Weighted clusters for a compass–Heisenberg-type model on the body-centred cubic lattice, J = 0.5

Spins 1/2 with Pauli matrices σ = (X, Y, Z) sit on the infinite body-centred cubic lattice. Its 3D cell has two sites (A1, A2), and A2(−1,0,0) is A2 shifted by (−1,0,0) cells. Each cell's eight bonds are equivalent, with K = 1: x-bonds A1–A2(−1,0,0), A1–A2(0,−1,0), A1–A2(0,0,1), A1–A2(−1,−1,1); y-bonds A1–A2, A1–A2(−1,−1,0), A1–A2(−1,0,1), A1–A2(0,−1,1).
H = Σ K σᵞᵢσᵞⱼ + J Σ σᵢ·σⱼ counts each bond once, with J = 0.5. Here γ is the bond's own axis. Bound the ground-state energy per site, e.

Bounds are rounded outwards (lower ones down, upper ones up). Unless stated otherwise, gaps and percentages come from the printed numbers.

Let k be the mean of ⟨σᵞσᵞ⟩ over the bonds and c that of ⟨σ·σ⟩ over the bonds. Then e = 4k + 2c. A symmetry that permutes the bonds' axes permutes X, Y and Z with them, by a rotation that includes time reversal if the permutation is odd. One bond is diagonal in Bell states, with levels −2.5, −0.5, 1.5, 1.5. Term by term, e ≥ −4 × 2.5 = −10.0000.

Any state bounds e from above. These repeat a unit along the given cell vectors, perhaps with commuting or disjoint gates on top, so that interval arithmetic can evaluate them on the infinite lattice.
optimized unit | repeated by | e ≤
two unentangled spins | (1,0,0) (0,1,0) (0,0,1) | −4 + 10⁻⁶
two spins with 8 commuting gates exp(−iθSᶻSᶻ), one a bond, in local axes | (1,0,0) (0,1,0) (0,0,1) | −4.3293
one 16-site cluster | (2,0,0) (1,0,−2) (0,2,0) | −4.1737
one 16-site cluster joined by four 4-site gates | (2,0,0) (1,0,−2) (0,2,0) | −4.2641

For Anderson's cluster bound, spread one cell's total couplings, 8 for k and 4 for c, over the matching terms in a cluster, to make an operator W. Averaged over its symmetry copies, ⟨W⟩ = 2e in the ground state, so e ≥ λ/2 for its lowest eigenvalue λ. The weights can be tuned, and other terms added with weights that cancel over equivalent places, since neither changes that average. These are six of 46 clusters tried with tuned weights, each the best trade-off of bound and simplicity in its size range, except IV, picked as a weaker contrast:
I, A1 with four of its eight neighbours: A1, A2(−1,0,0), A2, A2(−1,−1,0), A2(−1,0,1)
II, A1 with six of its eight neighbours: A1, A2(0,−1,0), A2(0,0,1), A2(−1,−1,1), A2, A2(−1,−1,0), A2(−1,0,1)
III, A1 with its eight neighbours: A1, A2, A2(−1,0,0), A2(0,−1,0), A2(0,0,1), A2(−1,−1,0), A2(−1,0,1), A2(0,−1,1), A2(−1,−1,1)
IV, a bond with eight of its 14 neighbours: A1, A2(−1,0,0), A2(0,−1,1), A1(−1,1,−1), A2, A1(−1,0,0), A1(0,1,0), A1(0,0,−1), A2(−1,−1,0), A2(−1,0,1)
V, A1 with seven of its eight neighbours and three further sites: A1, A2(−1,0,0), A2(0,−1,0), A2(0,0,1), A2(−1,−1,1), A2, A2(−1,−1,0), A2(−1,0,1), A1(−1,0,0), A1(0,1,0), A1(0,0,−1)
VI, A1 with its eight neighbours and four further sites: A1, A2(−1,0,0), A2(0,−1,1), A2(0,−1,0), A2(0,0,1), A2(−1,−1,1), A2, A2(−1,−1,0), A2(−1,0,1), A1(−1,0,0), A1(0,1,0), A1(0,0,−1), A1(−1,1,−1)

The table has certified lower bounds on e, with the number of free weights in brackets. The gap is from a row's best bound to the best trial state's energy, relative to that energy's magnitude, 4.3293.
cluster | sites | bonds | equal weights | tuned weights | added pair terms | added four-site terms | gap | seconds
I | 5 | 4 | −5.8069 | −5.4859 (2) | −5.4245 (6) | none free | 25% | 0.1
II | 7 | 6 | −5.0685 | none free | −4.9778 (1) | none free | 15% | 0.2
III | 9 | 8 | −4.8778 | none free | −4.7446 (1) | −4.7437 (3) | 9.6% | 0.6
IV | 10 | 15 | −5.2717 | −5.0076 (6) | −4.9477 (21) | −4.9268 (116) | 14% | 10
V | 11 | 19 | −4.9988 | −4.7941 (10) | −4.6986 (41) | not run | 8.5% | 21
VI | 13 | 21 | −4.9565 | −4.7008 (14) | −4.5947 (70)* | not run | 6.1% | 71
A * marks a search that stopped early. On VI, tuned weights close 41% of the gap from −4.9565 and added pair terms 17%. The 9 sites of III beat the 10 of IV by 0.1831.

Number the sites of VI from 1 to 13. Each row's terms share its weight evenly.
for | terms | equal weight | mean in a ground state of that W | tuned weight
k | 1–2 | 8/21 | −0.321 | 1.3
k | 1–3 | 8/21 | −0.709 | 0.2
k | 1–4, 1–5, 1–6 | 8/7 | −0.429 | 1.2
k | 1–7, 1–8, 1–9 | 8/7 | −0.616 | 2.3
k | 2–10, 2–11, 2–12 | 8/7 | −0.642 | 0.8
k | 2–13 | 8/21 | −0.858 | 0
k | 4–12, 5–11, 6–10 | 8/7 | −0.715 | 0.7
k | 7–11, 7–12, 8–10, 8–12, 9–10, 9–11 | 16/7 | −0.507 | 1.5
c | 1–2 | 4/21 | −1.103 | 0.4
c | 1–3 | 4/21 | −1.173 | 0.6
c | 1–4, 1–5, 1–6 | 4/7 | −1.260 | 1.5
c | 1–7, 1–8, 1–9 | 4/7 | −1.169 | 1.4
c | 2–10, 2–11, 2–12 | 4/7 | −1.121 | 0.1
c | 2–13 | 4/21 | −1.558 | 0.1
c | 4–12, 5–11, 6–10 | 4/7 | −1.555 | −0.1
c | 7–11, 7–12, 8–10, 8–12, 9–10, 9–11 | 8/7 | −1.436 | 0
Equal weights let k be −0.858 on 2–13 but −0.321 on the equivalent 1–2. Tuning gives these two terms the weights 0 and 1.3, and both means become −0.557 in a mixture of the tuned W's lowest states. With these rounded weights, interval Cholesky factorization proves W ≥ −9.4052, so e ≥ −4.7026. The table's −4.7008 comes from a separate certificate, with the weights tuned to seven decimals.

That optimum still tells apart operators that the lattice makes equivalent. Added terms equalize the sets (a), (b) and (c) in turn, each the best of up to four tried, using 25 of the 56 further free weights.
set | added terms | mean just before its turn | weight
(a) | X₁X₁₁, X₁X₁₀, X₁X₁₂ | 0.454 | −1.42
(a) | Y₁Y₁₁, Y₁Y₁₀, Y₁Y₁₂ | 0.450 | −1.01
(a) | X₂X₇, X₂X₉, X₂X₈ | 0.503 | −0.42
(a) | Y₂Y₇, Y₂Y₉, Y₂Y₈ | 0.497 | 0.04
(a) | X₃X₅, X₃X₄, X₃X₆ | 0.528 | 0.95
(a) | Y₃Y₅, Y₃Y₄, Y₃Y₆ | 0.539 | 0.83
(a) | X₄X₇, X₆X₉, X₅X₇, X₄X₈, X₆X₈, X₅X₉ | 0.524 | 0.38
(a) | Y₄Y₇, Y₆Y₉, Y₅Y₇, Y₄Y₈, Y₆Y₈, Y₅Y₉ | 0.526 | 0.65
(b) | X₂X₄, X₂X₅, X₂X₆ | 0.547 | 0.14
(b) | Y₂Y₄, Y₂Y₅, Y₂Y₆ | 0.513 | −0.42
(b) | X₃X₇, X₃X₈, X₃X₉ | 0.517 | 0.2
(b) | Y₃Y₇, Y₃Y₈, Y₃Y₉ | 0.571 | 0.75
(b) | X₄X₅, X₄X₆, X₅X₆ | 0.573 | 0.67
(b) | Y₄Y₅, Y₄Y₆, Y₅Y₆ | 0.523 | 0.19
(b) | X₇X₈, X₈X₉, X₇X₉ | 0.529 | −0.22
(b) | Y₇Y₈, Y₈Y₉, Y₇Y₉ | 0.560 | 0.04
(b) | X₁₀X₁₁, X₁₀X₁₂, X₁₁X₁₂ | 0.516 | −0.38
(b) | Y₁₀Y₁₁, Y₁₀Y₁₂, Y₁₁Y₁₂ | 0.522 | −0.45
(b) | X₁₀X₁₃, X₁₁X₁₃, X₁₂X₁₃ | 0.469 | −0.27
(b) | Y₁₀Y₁₃, Y₁₁Y₁₃, Y₁₂Y₁₃ | 0.518 | −0.25
(c) | Z₁Z₂ | −0.135 | −1.64
(c) | Z₁Z₃ | −0.139 | −2.3
(c) | Z₁Z₄, Z₁Z₅, Z₁Z₆ | −0.135 | −1.66
(c) | Z₁Z₇, Z₁Z₈, Z₁Z₉ | −0.134 | 1.78
(c) | Z₂Z₁₀, Z₂Z₁₁, Z₂Z₁₂ | −0.119 | 2.37
(c) | Z₂Z₁₃ | −0.119 | 0.27
(c) | Z₆Z₁₀, Z₅Z₁₁, Z₄Z₁₂ | −0.122 | 0.3
(c) | Z₈Z₁₀, Z₉Z₁₀, Z₇Z₁₁, Z₉Z₁₁, Z₇Z₁₂, Z₈Z₁₂ | −0.121 | 0.88
The 16 earlier weights are now 0.75, 0.53, 2.25, 2.9, 0.54, 0.03, 0.4, 0.6, 1.28, 1.58, 2.17, 0.44, −0.88, −0.01, −0.19, −0.39. With this rounding, W ≥ −9.2231, so e ≥ −4.6116, a gain of 0.091. With unrounded weights, the three steps bring 50%, 23% and 27% of the gain. The table's −4.5947 comes from a separate certificate, with all 70 free weights tuned to seven decimals.

The best lower bound is the table's entry for VI with added pair terms, whose certificate isn't printed. So −4.5947 ≤ e ≤ −4.3293, which is 0.3293 to 0.5947 below the unentangled state's −4. Diagonalizing 16 sites with periods (2,0,0) (0,2,0) (0,0,2) gives an uncertified −4.5523.
uncertified mean | optimum of cluster VI | best trial state | difference × coefficient in e
k | −0.5462 | −0.5225 | 0.0948
c | −1.2033 | −1.1196 | 0.1674
The last column adds up to 0.2622, which differs from cluster VI's gap of 0.2654 as its optimum's means are only approximate.

Retuning cluster V, without added terms, at other values of J gives these bounds, beside its uncertified means:
J | e ≥ | k | c
−0.1 | −2.3212 | −0.57 | 0.10
0.1 | −2.7780 | −0.57 | −1.23
0.3 | −3.7794 | −0.57 | −1.26
0.7 | −5.8133 | −0.56 | −1.28
0.9 | −6.8348 | −0.56 | −1.28
1.3 | −8.8815 | −0.56 | −1.28
Used as a trial state at another J, the original ground state has energy e + (4c)(J − 0.5), which can't be below that row's bound. Since e ≤ −4.3293, J = 1.3 gives c ≥ (−8.8815 + 4.3293)/3.2 ≥ −1.423 and J = 0.1 gives c ≤ (−2.7780 + 4.3293)/(−1.6) ≤ −0.969.